Choosing moments to bound the energy of an open chain of 16 sites in the Hubbard model

The 16 sites have one orbital each, and the 15 bonds are 1–2–…–16. The Hamiltonian is H = −t Σ hᵢⱼ + U Σ nᵢ↑nᵢ↓, where hᵢⱼ = Σσ (c†ᵢσ cⱼσ + h.c.) hops along a bond. Here t = 1 and U = 3, so energies are in units of t.

E₀ is the lowest energy of this finite lattice model with eight electrons. Which of nine families of constraints raise a lower bound on it most cheaply?

Bounds are rounded outwards (lower ones down, upper ones up). Unless stated otherwise, gaps and percentages come from the printed numbers.

The one-electron levels are ±1.966, ±1.865, ±1.700, ±1.478, ±1.205, ±0.891, ±0.547 and ±0.185, so eight free electrons close a shell below a gap of 0.273, at a total of −14.02. With the interaction, the best determinant found, which breaks spin symmetry with |n↑ − n↓| up to 0.40, gives E₀ ≤ −11.139, and a matrix-product state of bond dimension 200 gives E₀ ≤ −12.025. Their difference, 0.886, serves as the correlation energy.

A ground state makes the matrix ⟨A†B⟩ positive semidefinite for A, B in any list of operators, and has ⟨A†(Σnᵢ − 8)⟩ = 0, so the least ⟨H⟩ under these conditions is a lower bound. The first list has 1, cᵢσ, nᵢ, nᵢ↑nᵢ↓, cᵢ↑cᵢ↓, the spins Sᵢ and their adjoints. Averaging over spin rotations and the twofold symmetry of H leaves 456 unknown moments, and the bound is −14.019, which up to rounding is no better than dropping the interaction. No state has the optimal moments found. They make site 3 empty, single and double with probabilities p₀ = 0.363, p₁ = 0.637 and p₂ = 0.000, for which Cauchy–Schwarz limits √(⟨h₂₃⟩² + ⟨h₃₄⟩²) to √(8p₁)(√p₀ + √p₂) = 1.36, yet they have √(1.167² + 1.029²) = 1.56.

At site 2 the equations of motion are
  [c₂↑, H] = −c₁↑ − c₃↑ + 3n₂↓c₂↑,
  [n₂↓c₂↑, H] = 3n₂↓c₂↑ − (n₂↓c₁↑ − S⁻₂c₁↓ + c†₁↓c₂↑c₂↓) − (n₂↓c₃↑ − S⁻₂c₃↓ + c†₃↓c₂↑c₂↓).
They suggest some of these nine candidates, each taken together with adjoints, spin-rotated images and i ↔ j:
- Hubbard operators: nᵢ↓cᵢ↑ on the 16 sites
- bond hops: c†ᵢσ cⱼσ′ on the 15 bonds
- bond pairs: cᵢσ cⱼσ′ on the 15 bonds
- spin-dressed electrons: Sᶻᵢcⱼ↑ + S⁻ᵢcⱼ↓ on the 15 bonds
- pair-dressed holes: c†ⱼ↓cᵢ↑cᵢ↓ on the 15 bonds
- spin-3/2 operators: S⁺ᵢcⱼ↓ on the 15 bonds
- spin-dressed Hubbard operators: Sᶻᵢ(nⱼ↓ − ½)cⱼ↑ + S⁻ᵢ(nⱼ↑ − ½)cⱼ↓ on the 15 bonds
- distant spin dressings: Sᶻᵢcₖ↑ + S⁻ᵢcₖ↓ on the 14 pairs i, k two bonds apart
- three-site density matrices: ρ ⪰ 0 on the 14 connected triples

Each round tries every candidate left. The table gives the share of the remaining gap that it closes, and in brackets the moments that it adds. Of those that close at least 2% and a third of the round's largest share, the best per added moment is kept. A row ends when its family is kept, and too large means over 3500 moments. Nothing tried in round 6 reaches 2%, so we stop there. Figures for sets whose bounds aren't printed use unrounded values.

candidate | round 1 | round 2 | round 3 | round 4 | round 5 | round 6
Hubbard operators | 48% (184)
bond hops | 65% (547) | 45% (532) | 28% (469) | 16% (469)
bond pairs | 0% (232) | 0% (217) | 3% (189) | 0.3% (189) | 0.4% (189) | 0% (189)
spin-dressed electrons | 0% (443) | 66% (630) | 47% (553)
pair-dressed holes | 39% (428) | 7% (623) | 8% (553) | 10% (917) | 9% (917) | too large
spin-3/2 operators | 0% (254) | 0% (238) | 0% (189) | 0% (189) | 0% (189) | 0.4% (175)
spin-dressed Hubbard operators | 0% (471) | 42% (630) | 20% (553) | 14% (917) | 9% (917) | too large
distant spin dressings | 0% (400) | 15% (575) | 8% (547) | 25% (898) | 21% (885)
three-site density matrices | 64% (520) | 57% (476)

round | added | moments | largest block | seconds for the kept set | E₀ ≥ | gap/correlation energy
1 | Hubbard operators | 640 | 16 | 0.3 | −13.058 | 117%
2 | three-site density matrices | 1116 | 16 | 1.1 | −12.471 | 50%
3 | spin-dressed electrons | 1669 | 31 | 3.6 | −12.261 | 27%
4 | bond hops | 2138 | 31 | 4.9 | −12.224 | 22%
5 | distant spin dressings | 3023 | 45 | 13 | −12.183 | 18%

The spin-dressed electrons work together with the Hubbard operators: they raise the bound by under 0.001 in round 1, but by 0.684 in round 2. Once the three-site density matrices are in, the gain from spin-dressed Hubbard operators falls from 0.429 to 0.091. Leaving one family out of the final set multiplies its gap by 1.75 (Hubbard operators), 1.59 (three-site density matrices), 1.64 (spin-dressed electrons), 1.12 (bond hops) and 1.26 (distant spin dressings).

Here are some uncertified moments of the optima found, beside the symmetry-averaged trial state's. Spin correlations are left out where the energy needn't fix them yet.

moment | round 1 | round 2 | round 5 | trial state
⟨n₁⟩ | 0.325 | 0.322 | 0.326 | 0.328
⟨n₂⟩ | 0.590 | 0.553 | 0.556 | 0.567
⟨n₃⟩ | 0.511 | 0.517 | 0.534 | 0.551
⟨n₄⟩ | 0.490 | 0.512 | 0.511 | 0.498
⟨n₅⟩ | 0.537 | 0.514 | 0.508 | 0.488
⟨n₆⟩ | 0.516 | 0.532 | 0.525 | 0.535
⟨n₇⟩ | 0.508 | 0.528 | 0.525 | 0.535
⟨n₁↑n₁↓⟩ | 0.001 | 0.002 | 0.003 | 0.004
⟨n₂↑n₂↓⟩ | 0.006 | 0.022 | 0.024 | 0.030
⟨n₃↑n₃↓⟩ | 0.002 | 0.025 | 0.029 | 0.034
⟨n₄↑n₄↓⟩ | 0.007 | 0.020 | 0.022 | 0.023
⟨n₅↑n₅↓⟩ | 0.006 | 0.018 | 0.020 | 0.022
⟨n₆↑n₆↓⟩ | 0.004 | 0.020 | 0.024 | 0.029
⟨n₇↑n₇↓⟩ | 0.007 | 0.019 | 0.024 | 0.030
⟨h₁₂⟩ | 0.863 | 0.820 | 0.824 | 0.834
⟨h₂₃⟩ | 1.001 | 0.940 | 0.950 | 0.990
⟨h₃₄⟩ | 0.804 | 0.907 | 0.901 | 0.906
⟨h₄₅⟩ | 0.881 | 0.858 | 0.834 | 0.783
⟨h₅₆⟩ | 0.914 | 0.903 | 0.877 | 0.873
⟨h₆₇⟩ | 0.859 | 0.906 | 0.898 | 0.930
⟨h₇₈⟩ | 0.877 | 0.903 | 0.883 | 0.883
⟨S₁·S₂⟩ | – | −0.034 | −0.039 | −0.050
⟨S₂·S₃⟩ | – | −0.111 | −0.124 | −0.141
⟨S₃·S₄⟩ | – | −0.064 | −0.087 | −0.089
⟨S₄·S₅⟩ | – | −0.057 | −0.078 | −0.067
⟨S₅·S₆⟩ | – | −0.058 | −0.080 | −0.082
⟨S₆·S₇⟩ | – | −0.070 | −0.094 | −0.112

With the multipliers checked in interval arithmetic, the families kept give −12.183 ≤ E₀ ≤ −12.025. For other values of U, here is the bracket with the first list and Hubbard operators, and the share of it that one more family closes.

U | −8 | −2 | 1 | 2 | 4 | 8 | 16
E₀ ≤ | −35.463 | −17.044 | −13.123 | −12.485 | −11.686 | −10.947 | −10.439
E₀ ≥ | −36.315 | −17.758 | −13.395 | −13.167 | −12.993 | −12.877 | −12.806
bond hops | 4% | 27% | 36% | 44% | 44% | 43% | 45%
bond pairs | 0% | 0% | 0% | 0% | 0% | 0% | 0%
spin-dressed electrons | 41% | 50% | 68% | 67% | 66% | 63% | 61%
pair-dressed holes | 20% | 9% | 12% | 9% | 5% | 2% | 1%
spin-3/2 operators | 0% | 0% | 0% | 0% | 0% | 0% | 0%
spin-dressed Hubbard operators | 13% | 6% | 34% | 39% | 43% | 47% | 51%
distant spin dressings | 3% | 3% | 16% | 16% | 14% | 12% | 10%
three-site density matrices | 64% | 38% | 41% | 52% | 60% | 65% | 69%